Conditions for an energy difference from 2-RDM bounds: 7 electrons in 6 orbitals of O=CH···H···SCH₃ with H1 1.50 Å from C2 and 1.45 Å from S

The reacting complex O=CH···H···SCH₃, with H1 1.50 Å from C2 and 1.45 Å from S, in a straight line. Its heavy atoms lie in the xy plane. Bond lengths in Å: C2–O 1.19. We keep 7 electrons in 6 localized ROHF/cc-pVDZ orbitals of the doublet, and freeze the other 34. Filled in the mean field: 1 = σ(H1–S), 2 = π(C2–O), 3 = πz(C2–O). Half filled: 4 = sp(C2) − p(O) + p(S). Empty: 5 = πz*(C2–O), 6 = σ*(C2–H1–S).

H = Σ h_pq E_pq + ½ Σ (pq|rs)(E_pq E_rs − δ_qr E_ps), where E_pq = a_p†a_q + b_p†b_q, and a and b annihilate up and down electrons. Our bounds are for this finite model, defined by these rounded integrals, with h_pq = h_qp, (pq|rs) = (qp|rs) = (rs|pq) and all others zero. Repulsion integrals under 8 were replaced by their mean field. All energies are in millihartree.
h11 = −2469, h22 = −3155, h33 = −3106, h44 = −2423, h55 = −2626, h66 = −1768, h12 = −136, h14 = −270, h16 = 192, h24 = 165, h26 = −29, h35 = 216, h46 = −274
(11|11) = 562, (11|22) = 236, (11|33) = 226, (11|44) = 351, (11|55) = 266, (11|66) = 521, (22|22) = 646, (22|33) = 567, (22|44) = 389, (22|55) = 489, (22|66) = 261, (33|33) = 602, (33|44) = 373, (33|55) = 526, (33|66) = 253, (44|44) = 425, (44|55) = 420, (44|66) = 370, (55|55) = 562, (55|66) = 303, (66|66) = 530
(12|12) = 12, (14|14) = 70, (16|16) = 118, (23|23) = 27, (24|24) = 93, (25|25) = 16, (26|26) = 17, (34|34) = 11, (35|35) = 152, (45|45) = 25, (46|46) = 67, (56|56) = 9
(11|12) = −16, (11|14) = −36, (11|16) = −92, (11|24) = 63, (11|35) = 38, (11|46) = −35, (22|12) = 19, (22|14) = 62, (22|16) = −11, (22|24) = −122, (22|35) = −114, (22|46) = 86, (33|12) = 22, (33|14) = 64, (33|16) = −10, (33|24) = −87, (33|35) = −103, (33|46) = 86, (44|12) = 25, (44|14) = 63, (44|16) = −20, (44|24) = 32, (44|26) = 29, (44|35) = 32, (44|46) = 68, (55|12) = 33, (55|14) = 85, (55|16) = −13, (55|24) = −15, (55|26) = 33, (55|35) = 9, (55|46) = 107, (66|16) = −101, (66|24) = 64, (66|26) = 14, (66|35) = 46, (66|46) = −15
(12|14) = 27, (12|24) = 10, (12|26) = 11, (12|35) = 14, (12|46) = 22, (14|16) = −27, (14|24) = 9, (14|26) = 22, (14|35) = 19, (14|46) = 55, (15|45) = 9, (23|25) = −10, (23|45) = 14, (24|26) = 27, (24|35) = 93, (25|34) = 12, (26|35) = 33, (26|46) = 24, (34|45) = 8, (35|46) = 15, (45|56) = 14

Let Δ be the energy of the lowest singlet with 8 electrons less that of the lowest doublet with 7, which is the energy of attaching an electron within these orbitals. The difference of two lower bounds only estimates Δ. A rigorous window takes each lower bound against the other state's upper bound, so its width is the sum of the two gaps. Which conditions narrow it? The variational 2-RDM (two-electron reduced density matrix) lower bound, or bootstrap, is a semidefinite program. Its unknowns are the one- and two-body moments (expectation values), and it minimizes ⟨H⟩ under conditions that the true state meets. The moments that it finds, the minimizer, need not be those of any state. They can be taken real, and averaged over spin rotations and the changes of orbitals' signs that leave H unchanged. For an open shell, averaging over rotations makes the program smaller but the bound weaker. We start with the sum rules ⟨N⟩ = 7, ⟨E_pq N⟩ = 7⟨E_pq⟩ and ⟨S²⟩ = ¾ for the doublet, or ⟨N⟩ = 8, ⟨E_pq N⟩ = 8⟨E_pq⟩ and ⟨S²⟩ = 0 for the singlet, and with ⟨O†O⟩ ≥ 0 for every O that removes two electrons (the P condition), adds two (Q) or moves one (G). At each step we try further conditions, going on to larger ones, up to a limit, if none gains much. We shortlist them by their results, and from that list keep for both states the cheapest that narrows the window at least half as much as the best. Where a cost differs between the states we give the larger.

For orbital 1, say, α1 = a1†a1, β1 = b1†b1, α1′ = 1 − α1, n1 = E11, m1 = 2 − n1, S1 is its spin, and z1, s1 and d1 project on zero, single and double occupation. Numbers are computed in floating point unless they are called proved. Proved bounds are rounded outwards. Unproved energies and gains can be off by 1 in their last digit, as we round them so that they add up. Working uses the printed numbers, an expectation value given without working uses the unrounded moments, and a 0 may be a small number rounded.

The upper bounds come from trial states. Their main configurations are given as the number of electrons in each orbital, with their weights rounded down.
With 7 electrons, the lowest doublet eigenvector is at −12044.804, with 222100 93.5%, 220120 2.4%, 211210 1.4%, 122101 0.74%, 022102 0.56%, 221110 0.43%.
With 8 electrons, the lowest singlet eigenvector is at −11992.626, with 222200 92.7%, 222101 2.9%, 220220 2.2%, 122201 0.40%, 022202 0.34%, 222002 0.21%.
They put Δ at 52.178.

Step 1. P, Q and G leave gaps of 9.628 and 1.756. So the difference of the two lower bounds has an error of +7.872, and the window on Δ has width 11.384.

We look at the doublet. We show a few of the moments, rounded, in units of 10⁻⁴. We mostly pick ones that differ a lot from the trial state's, or that a test below depends on.
moment | meaning | trial state | minimizer
d6 | σ*(C2–H1–S) doubly occupied | 62 | 115
m1n6 | holes in σ(H1–S) times electrons in σ*(C2–H1–S) | 331 | 460
n5n6 | electrons in πz*(C2–O) times electrons in σ*(C2–H1–S) | 37 | 367
S1·S4 | spin correlation of σ(H1–S) and orbital 4 | −38 | −77
S3·S4 | spin correlation of πz(C2–O) and orbital 4 | −29 | 71
S4·S6 | spin correlation of orbital 4 and σ*(C2–H1–S) | −42 | −75
E52E43 | electrons from π(C2–O) to πz*(C2–O) and from πz(C2–O) to orbital 4 | 499 | 134
Against the trial state, the minimizer changes the terms of H that move no electrons by +13.24. Among the others, it saves most on moving two electrons from π(C2–O) and πz(C2–O) to orbital 4 and πz*(C2–O) (−4.40), then an electron from σ(H1–S) to σ*(C2–H1–S) (−2.63), then a pair from σ(H1–S) to σ*(C2–H1–S) (−2.60).

To find the numbered tests, we scan thousands of simple inequalities at the minimizer, and pick a few that it breaks, favouring short ones with a large estimated gain.

(1) The spin of σ*(C2–H1–S) can't pair fully with π(C2–O) and orbital 4 at once. They have spin j ≤ 1, and its product with a spin ½ is at least −(j + 1)/2. So S6·(S2 + S4) ≥ −s6.
⟨s6 + S2·S6 + S4·S6⟩ = 33 + (−30) + (−75) = −72, which is impossible. The trial state gives 55. Mixing in 72/127 ≈ 57% of the trial state would repair it, so alone it can close at most that much of the gap.

(2) X = α4 + α6 − α1′ takes integer values, so X(X − 1) ≥ 0.
⟨½X(X − 1)⟩ = ⟨α1′ − α1′α4 − α1′α6 + α4α6⟩ = 126 − 100 − 113 + 46 = −41, which is impossible. The trial state gives 7.1. So alone it can close at most 41/48.1 ≈ 85% of the gap.

We look at the singlet.
moment | meaning | trial state | minimizer
z3 | πz(C2–O) empty | 247 | 253
m4n5 | holes in orbital 4 times electrons in πz*(C2–O) | 120 | 291
n5n6 | electrons in πz*(C2–O) times electrons in σ*(C2–H1–S) | 67 | 262
S3·S6 | spin correlation of πz(C2–O) and σ*(C2–H1–S) | 1 | 12
E61² | a pair from σ(H1–S) to σ*(C2–H1–S) | −1165 | −1261
Against the trial state, the minimizer changes the terms of H that move no electrons by +3.07. Among the others, it saves most on moving a pair from σ(H1–S) to σ*(C2–H1–S) (−1.14), then an electron from π(C2–O) to orbital 4 (−0.58), then a pair from orbital 4 to πz*(C2–O) (−0.56).

(3) The spin of σ*(C2–H1–S) can couple to πz(C2–O) only while that holds one electron, and S3·S6 is −¾ in a singlet and ¼ in a triplet. So S3·S6 ≤ ¼ s3.
⟨¼ s3 − S3·S6⟩ = ¼(29) − 12 = −4.75, which is impossible. The trial state gives 4.9. So alone it can close at most 4.75/9.65 ≈ 49% of the gap.

Erdahl's T1 condition is ⟨O†O + OO†⟩ ≥ 0 for any sum O of products of three annihilators. The three-body terms cancel. T2 is like T1, but for products of a creator followed by two annihilators. Braces limit O to some orbitals. Three sets in braces give the orbitals for each of O's three factors. We can ask that a few orbitals have a positive reduced density matrix, with only the electron numbers and spins that the other orbitals can complete. Its higher moments are new unknowns, shared with any other condition on those orbitals.
A condition's cost is its number of Lagrange multipliers: one for an equation or inequality, and r(r + 1)/2 for each spin block with r rows, which makes 2034 for P, Q and G. Its gain is the rise in the bound when we add it and solve again.
To search for good orbitals for a type of condition, we estimate the gains of many choices for one state, solve with up to three of the most promising, and list the best for that state. Other candidates may just take the orbitals of a numbered test. In all we solve with 18 conditions, and list 10.
condition | cost | doublet's gain | singlet's gain | error | width
(2) alone | 1 | 0.880 | 0.000 | +6.992 | 10.504
(1) alone | 1 | 0.587 | 0.000 | +7.285 | 10.797
(3) alone | 1 | 0.000 | 0.010 | +7.882 | 11.374
density matrix of {3,6} | 15 | 0.026 | 0.010 | +7.856 | 11.348
(2) for every choice of orbitals | 20 | 0.907 | 0.000 | +6.965 | 10.477
density matrix of {2,4,6} | 104 | 1.586 | 0.015 | +6.301 | 9.783
T1 on {6}{1,2,4}{1,2,3,4,6} | 192 | 2.543 | 0.243 | +5.572 | 8.598
T1 on {1,3,4,5} | 220 | 1.481 | 0.027 | +6.418 | 9.876
T2 on {1,2,6}†{1,4}{4,6} | 276 | 1.952 | 0.025 | +5.945 | 9.407
T2 on {1,3,4}†{1,4}{3,4} | 276 | 0.299 | 0.211 | +7.784 | 10.874
We keep the density matrix of {2,4,6}, and the gaps become 8.042 and 1.741.

Step 2. The doublet has the larger gap.
moment | meaning | trial state | minimizer
z1 | σ(H1–S) empty | 64 | 118
m1n6 | holes in σ(H1–S) times electrons in σ*(C2–H1–S) | 331 | 464
n5n6 | electrons in πz*(C2–O) times electrons in σ*(C2–H1–S) | 37 | 350
S3·S4 | spin correlation of πz(C2–O) and orbital 4 | −29 | 45
E52E43 | electrons from π(C2–O) to πz*(C2–O) and from πz(C2–O) to orbital 4 | 499 | 156

The negative eigenvalues of the whole T1 matrix, over spin orbitals, add up to −1871 in those units, with most weight on products of the orbitals 146 (14%), 136 (14%), 345 (13%) and 445 (7%). Those of T2 add up to −7375, led by 5†16 (7%), 5†35 (5%), 4†35 (4%) and 1†14 (4%).

(4) This tests the amplitude for moving an electron from π(C2–O) to orbital 4 with the T1 operators u = a1a4a6 and v = a1a2a6, writing (u,v) for ⟨u†v + vu†⟩.
(u,u) = ⟨α1α4α6 + α1′α4′α6′⟩ = ⟨α1′ − α1′α4 − α1′α6 + α4α6⟩ = 131 − 96 − 113 + 55 = −23, which is already impossible
(v,v) = ⟨α1α2α6 + α1′α2′α6′⟩ = ⟨α6 + α1′α2′ − α1′α6 − α2′α6⟩ = 135 + 36 − 113 − 44 = 14
(u,v) = ⟨−a4†a2α1′ + a4†a2α6⟩ = −(−15) + (−29) = −14
For O = 2u + v, (O,O) = 4(−23) + 14 + 4(−14) = −134, which is impossible. The trial state gives 21.7.

(5) W = S1·S4 − S1·S6 vanishes unless σ(H1–S) has an unpaired electron. If only orbital 4 has one too, W ≥ −¾, and if only 6 has, W ≥ −¼. If both have, W is 0 in the quartet and ±½√3 in the doublets. So, rounding down, W ≥ −⅞ s1.
⟨⅞ s1 + S1·S4 − S1·S6⟩ = ⅞(25) + (−77) − 10 ≈ −65, which is impossible. The trial state gives 21.6. So alone it can close at most 65/86.6 ≈ 75% of the gap.

T2′ extends T2 by letting each of its two squares add its own single annihilators, on any of the same orbitals, to O. Doublet or quartet limits O to that spin.
We solve with 25 conditions, and list 10.
condition | cost | doublet's gain | singlet's gain | error | width
(5) alone | 1 | 0.244 | 0.000 | +6.057 | 9.539
T1 on {1}{6}{2,4} | 13 | 0.529 | 0.000 | +5.772 | 9.254
T1 on {1,4,6} | 37 | 0.794 | 0.161 | +5.668 | 8.828
T1 on {1,6}{1,6}{1,2,4} | 58 | 1.025 | 0.228 | +5.504 | 8.530
T2′ on {1,4} | 81 | 0.218 | 0.000 | +6.083 | 9.565
T1 on {1,2,4,6} | 220 | 2.376 | 0.391 | +4.316 | 7.016
quartet T2 on {1,5}†{1,4,5}{2,3,4,5,6} | 300 | 0.431 | 0.049 | +5.919 | 9.303
T2′ on {1,4,6} | 606 | 1.106 | 0.564 | +5.759 | 8.113
T1 on {1,6}{2,4,6}{1,3,4,5} | 808 | 2.296 | 0.247 | +4.252 | 7.240
quartet T2 on {1,3,4,5}†{1,3,4,5}{2,3,4,5} | 820 | 0.846 | 0.374 | +5.829 | 8.563
We keep T1 on {1,2,4,6}, and the gaps become 5.666 and 1.350.

Step 3. The doublet has the larger gap.
moment | meaning | trial state | minimizer
m2n6 | holes in π(C2–O) times electrons in σ*(C2–H1–S) | 36 | 146
n5n6 | electrons in πz*(C2–O) times electrons in σ*(C2–H1–S) | 37 | 312
S3·S4 | spin correlation of πz(C2–O) and orbital 4 | −29 | 45
E43E54 | electrons from πz(C2–O) to orbital 4 and from orbital 4 to πz*(C2–O) | −780 | −1361
E52E43 | electrons from π(C2–O) to πz*(C2–O) and from πz(C2–O) to orbital 4 | 499 | 169

(6) X = α4 + α6 − α1′ − α2′ takes integer values, so X(X − 1) ≥ 0.
⟨½X(X − 1)⟩ = ⟨α1′ + α2′ + α1′α2′ − α1′α4 − α1′α6 − α2′α4 − α2′α6 + α4α6⟩ = −11, which is impossible. The trial state gives 1.9. So alone it can close at most 11/12.9 ≈ 85% of the gap.

(7) This tests the amplitude for moving an electron from πz(C2–O) to πz*(C2–O) with the T1 operators u = a3b4a5, v = a3b3a4 and w = a4a5b5.
(u,u) = ⟨α3β4α5 + α3′β4′α5′⟩ = ⟨α3′ − α3′β4 − α3′α5 + β4α5⟩ = 409 − 243 − 409 + 237 = −6, which is already impossible
(v,v) = ⟨α3β3α4 + α3′β3′α4′⟩ = ⟨α4 + α3′β3′ − α3′α4 − β3′α4⟩ = 5090 + 282 − 213 − 243 = 4916
(w,w) = ⟨α4α5β5 + α4′α5′β5′⟩ = ⟨1 − α4 − α5 − β5 + α4α5 + α4β5 + α5β5⟩ = 10000 − 5090 − 443 − 443 + 247 + 237 + 361 = 4869
(u,v) = ⟨a5†b4†b3a4⟩ = −392
(u,w) = ⟨−a4†b5†b4a3⟩ = 392
(v,w) = ⟨a5†b5†b3a3⟩ = −1591
For O = 18u + v − w, (O,O) = 324(−6) + 4916 + 4869 + 36(−392) − 36(392) − 2(−1591) = −17201, which is impossible. The trial state gives 3624.

We solve with 9 conditions, and list 6.
condition | cost | doublet's gain | singlet's gain | error | width
(6) alone | 1 | 0.068 | 0.000 | +4.248 | 6.948
(7) for every choice of orbitals | 60 | 0.528 | 0.000 | +3.788 | 6.488
T2′ on {3,5} | 81 | 0.012 | 0.000 | +4.304 | 7.004
quartet T2 on {2,4,5}†{2,4,5}{3,4,5} | 171 | 0.370 | 0.035 | +3.981 | 6.611
density matrices of {2,3,5}, {2,4,5} and {3,4,5} | 312 | 1.268 | 0.162 | +3.210 | 5.586
T1 on {3,5}{4,5,6}{1,2,3,4} | 808 | 1.784 | 0.209 | +2.741 | 5.023
We keep the density matrices of {2,3,5}, {2,4,5} and {3,4,5}, and the gaps become 4.398 and 1.188.

Step 4. The doublet has the larger gap.
moment | meaning | trial state | minimizer
m1n5 | holes in σ(H1–S) times electrons in πz*(C2–O) | 20 | 295
m2n5 | holes in π(C2–O) times electrons in πz*(C2–O) | 210 | 288
m3n6 | holes in πz(C2–O) times electrons in σ*(C2–H1–S) | 37 | 247
n5n6 | electrons in πz*(C2–O) times electrons in σ*(C2–H1–S) | 37 | 330
E52E43 | electrons from π(C2–O) to πz*(C2–O) and from πz(C2–O) to orbital 4 | 499 | 307

(8) X = α4 + α5 − α2′ − α3′ takes integer values, so X(X − 1) ≥ 0.
⟨½X(X − 1)⟩ = ⟨α2′ + α3′ + α2′α3′ − α2′α4 − α2′α5 − α3′α4 − α3′α5 + α4α5⟩ = 124 + 396 + 40 − 116 − 61 − 251 − 389 + 250 = −7, which is impossible. The trial state gives 5.7. So alone it can close at most 7/12.7 ≈ 55% of the gap.

(9) This tests the spins and occupations of σ(H1–S), πz(C2–O) and σ*(C2–H1–S) with the T1 operators u = a1b3a6, v = a1a3b6 and w = b1a3a6.
(u,u) = ⟨α1β3α6 + α1′β3′α6′⟩ = ⟨α6 + α1′β3′ − α1′α6 − β3′α6⟩ = 128 + 41 − 92 − 74 = 3
(v,v) = ⟨α1α3β6 + α1′α3′β6′⟩ = ⟨β6 + α1′α3′ − α1′β6 − α3′β6⟩ = 128 + 62 − 103 − 74 = 13
(w,w) = ⟨β1α3α6 + β1′α3′α6′⟩ = ⟨α6 + β1′α3′ − β1′α6 − α3′α6⟩ = 128 + 41 − 103 − 49 = 17
(u,v) = ⟨−a3†b6†b3a6⟩ = 25
(u,w) = ⟨−a1†b3†b1a3⟩ = 21
(v,w) = ⟨−a1†b6†b1a6⟩ = 11
For O = 2u − v − w, (O,O) = 4(3) + 13 + 17 − 4(25) − 4(21) + 2(11) = −120, which is impossible. The trial state gives 230.

We solve with 20 conditions, and list 10.
condition | cost | doublet's gain | singlet's gain | error | width
(8) alone | 1 | 0.052 | 0.000 | +3.158 | 5.534
T1 on {1}{3}{6} | 4 | 0.011 | 0.000 | +3.199 | 5.575
T1 on {1,3,6} | 37 | 0.011 | 0.000 | +3.199 | 5.575
T2′ on {3,6} | 81 | 0.002 | 0.000 | +3.208 | 5.584
T1 on {1,3,5,6} | 220 | 0.163 | 0.000 | +3.047 | 5.423
density matrices of {1,3,5}, {1,4,6} and {3,5,6} | 312 | 0.321 | 0.602 | +3.491 | 4.663
quartet T2 on {1,2,3,4,5,6}†{3,5,6}{4,5,6} | 666 | 0.200 | 0.285 | +3.295 | 5.101
density matrix of {1,2,4,6} | 846 | 1.858 | 0.708 | +2.060 | 3.020
T1 on {1,3,4,5,6} | 875 | 0.522 | 0.271 | +2.959 | 4.793
quartet T2 on {1,2,4,5,6} | 1275 | 0.872 | 0.474 | +2.812 | 4.240
We keep the density matrix of {1,2,4,6}, and the gaps become 2.540 and 0.480.

Step 5. The doublet has the larger gap.
moment | meaning | trial state | minimizer
m3n6 | holes in πz(C2–O) times electrons in σ*(C2–H1–S) | 37 | 208
n5n6 | electrons in πz*(C2–O) times electrons in σ*(C2–H1–S) | 37 | 211
E53² | a pair from πz(C2–O) to πz*(C2–O) | −3087 | −3147
E64n5 | an electron from orbital 4 to σ*(C2–H1–S), times electrons in πz*(C2–O) | 19 | −102
E52E43 | electrons from π(C2–O) to πz*(C2–O) and from πz(C2–O) to orbital 4 | 499 | 319

(10) This tests the amplitude for moving an electron from orbital 4 to σ*(C2–H1–S) with the T1 operators u = a3a5b6, v = a3a4b5 and w = a3b4a5.
(u,u) = ⟨α3α5β6 + α3′α5′β6′⟩ = ⟨α3′ − α3′α5 − α3′β6 + α5β6⟩ = 394 − 387 − 61 + 58 = 4
(v,v) = ⟨α3α4β5 + α3′α4′β5′⟩ = ⟨α3′ − α3′α4 − α3′β5 + α4β5⟩ = 394 − 244 − 297 + 237 = 90
(w,w) = ⟨α3β4α5 + α3′β4′α5′⟩ = ⟨α3′ − α3′β4 − α3′α5 + β4α5⟩ = 394 − 226 − 387 + 237 = 18
(u,v) = ⟨a5†b6†b5a4⟩ = −42
(u,w) = ⟨b6†b4α3′ − b6†b4α5⟩ = −37 − (−47) = 10
(v,w) = ⟨−a4†b5†b4a5⟩ = 7
For O = 3u + v − w, (O,O) = 9(4) + 90 + 18 + 6(−42) − 6(10) − 2(7) = −182, which is impossible. The trial state gives 185.

We solve with 17 conditions, and list 8.
condition | cost | doublet's gain | singlet's gain | error | width
(10) with any coefficients | 6 | 0.056 | 0.000 | +2.004 | 2.964
quartet T2 on {3,4,5}†{3,5}{1,2,4,5,6} | 378 | 0.232 | 0.133 | +1.961 | 2.655
T1 on {2,4,6}{3,4,5}{2,3,4,5} | 616 | 0.399 | 0.061 | +1.722 | 2.560
T1 on {2,3,4,5,6} | 875 | 0.490 | 0.086 | +1.656 | 2.444
quartet T2 on {2,3,4,5}†{1,3,4,5,6}{2,3,4,5,6} | 1830 | 0.490 | 0.161 | +1.731 | 2.369
T2 on {1,2,4,5,6}†{1,5}{3,4,5} | 1865 | 0.276 | 0.000 | +1.784 | 2.744
all of T1 | 2695 | 1.079 | 0.186 | +1.167 | 1.755
T2′ on {2,3,4,5} | 2928 | 0.314 | 0.066 | +1.812 | 2.640
We keep quartet T2 on {2,3,4,5}†{1,3,4,5,6}{2,3,4,5,6}, and the gaps become 2.050 and 0.319.

Step 6. The doublet has the larger gap.
moment | meaning | trial state | minimizer
m3n5 | holes in πz(C2–O) times electrons in πz*(C2–O) | 1293 | 1349
m3n6 | holes in πz(C2–O) times electrons in σ*(C2–H1–S) | 37 | 127
n5n6 | electrons in πz*(C2–O) times electrons in σ*(C2–H1–S) | 37 | 130
E42E53 | electrons from π(C2–O) to orbital 4 and from πz(C2–O) to πz*(C2–O) | −1637 | −1724
E51E54 | electrons from σ(H1–S) to πz*(C2–O) and from orbital 4 to πz*(C2–O) | −79 | −422

(11) This tests the amplitude for moving two electrons from σ(H1–S) and orbital 4 to πz*(C2–O) with the T1 operators u = a3a5b5, v = a1a3b4 and w = b1a3a4.
(u,u) = ⟨α3α5β5 + α3′α5′β5′⟩ = ⟨α3′ − α3′α5 − α3′β5 + α5β5⟩ = 389 − 382 − 293 + 298 = 12
(v,v) = ⟨α1α3β4 + α1′α3′β4′⟩ = ⟨β4 + α1′α3′ − α1′β4 − α3′β4⟩ = 5073 + 20 − 51 − 217 = 4825
(w,w) = ⟨β1α3α4 + β1′α3′α4′⟩ = ⟨α4 + β1′α3′ − β1′α4 − α3′α4⟩ = 5073 + 12 − 51 − 236 = 4798
(u,v) = ⟨−a5†b5†b4a1⟩ = 211
(u,w) = ⟨a5†b5†b1a4⟩ = −211
(v,w) = ⟨−a1†b4†b1a4⟩ = −24
For O = 20u − v + w, (O,O) = 400(12) + 4825 + 4798 − 40(211) + 40(−211) − 2(−24) = −2409, which is impossible. The trial state gives 8008. So alone it can close at most 2409/10417 ≈ 23% of the gap.

We solve with 8 conditions, and list 6.
condition | cost | doublet's gain | singlet's gain | error | width
(11) alone | 1 | 0.014 | 0.000 | +1.717 | 2.355
density matrices of {1,4,5,6} and {2,3,4,5} | 1692 | 0.765 | 0.086 | +1.052 | 1.518
all of T1 | 2695 | 0.690 | 0.056 | +1.097 | 1.623
T2′ on {2,3,4,5} | 2928 | 0.122 | 0.005 | +1.614 | 2.242
quartet T2 | 4095 | 0.182 | 0.098 | +1.647 | 2.089
T2 on {2,3,4,5}†{2,3,5,6}{1,2,3,4,5} | 9346 | 0.481 | 0.040 | +1.290 | 1.848
We keep the density matrices of {1,4,5,6} and {2,3,4,5}, and the gaps become 1.285 and 0.233.

For comparison, P, Q and G would leave 3.020 and 0.589 with all of T1 at a cost of 2695, or 0.304 and 0.011 with all of T2′ at a cost of 30201.

For the member of the multiplet with Sz = S, which S₊ annihilates, instead of the average over rotations, P, Q and G alone would cost 5772 and leave an energy gap of 3.550 for the doublet.

For the conditions that we kept, the Lagrange multipliers write H as a constant plus terms with nonnegative expectation values (a sum-of-squares certificate, too long to print). Rounding them and the trial states, checking in exact arithmetic and rounding the result outwards proves −12046.090 ≤ E(doublet) ≤ −12044.803 and −11992.860 ≤ E(singlet) ≤ −11992.626.
So 51.943 ≤ Δ ≤ 53.464.